A Delsarte–Yudin test of the axes through a Reed–Solomon code of length 3 and dimension 2 over GF(7) as a ground state of −ln r on ℝP¹⁷

N = 49 undirected axes in ℝ¹⁸ act as classical particles. Two at an angle θ have the distance r = sin θ. The energy E sums −ln r over all 1176 pairs, and E₀ is its minimum. The candidate is the axes through the values of all polynomials of degree below 2 over GF(7) at 3 fixed points, with each symbol replaced by a vertex of a regular simplex in ℝ⁶ centred at 0 and the whole vector normalized.

Bounds are rounded outwards (lower ones down, upper ones up). Unlike other decimals, differences from a bound (also as percentages) use its printed value.

Words that differ in w places have the inner product 1 − (7/18)w. Any 2 symbols determine a word, so inclusion–exclusion counts its partners as 18 at w = 2, 30 at w = 3. For axes these inner products are squared.

With t = cos²θ, a pair has f(t) = −½ ln(1 − t). The zonal polynomials of ℝP¹⁷ are P₁ = (18t − 1)/17, P₂ = (440t² − 120t + 3)/323, P₃ = (4576t³ − 2640t² + 330t − 5)/2261, … Decimals are calculated from unrounded values, and then rounded.
t | partners n | f | P₁ | P₂ | P₃
1/36 | 30 | 0.01408544 | −1/34 | 1/52326 | 232/235467
4/81 | 18 | 0.02532187 | −1/153 | −0.0057366 | 0.0023924
So E/N = ½ Σ n f = 0.4391784. The candidate's structure factors S_k = 1 + Σ n P_k are S₁ = 0, S₂ = 211288/235467, S₃ = 1.0726, so it's a 1-design. Any configuration's S_k are sums of squares, and for h = Σ c_k P_k,
2E/N = 49c₀ − h(1) + Σ n (f − h) + Σ_(k≥1) c_k S_k.
A bound needs h ≤ f and c₁, c₂, … ≥ 0.

Interpolating f at its own 1/36, 1/36, 4/81, 4/81 gives Newton coefficients 0.01408544, 0.5142857, 0.2684747, 0.1875752, and h = 0.03020768 + 0.5514312 P₁ + 0.2620758 P₂ + 0.09268084 P₃. It proves E₀/N ≥ 0.2718, and misses the candidate by (c₂S₂ + c₃S₃)/2 ≈ 0.167.

With S₁ = 0 the 48 partners have the mean t = 31/864, so Jensen's inequality suggests a tangent nearby. At t = 1/28, f = 0.01818382 and f′ = 0.5185185, so the tangent is h = 0.02847189 + 0.4897119 P₁. The slack f − h = (t − 1/28)² f⁽²⁾(ξ)/2 is nonnegative, like every derivative of f. Hence E₀/N ≥ (49c₀ − h(1))/2 ≈ (49 × 0.02847189 − 0.5181838)/2, and
0.438469 ≤ E₀/N ≤ 0.439179.

These bounds differ by 0.000710, which is 0.25% of the 0.287 saved over random positions. Of the slack, 35.6% comes from t = 1/36 and 64.4% from t = 4/81. The best of 63 numerical descents stops 0.00037 per particle above the candidate, so its optimality is left open here.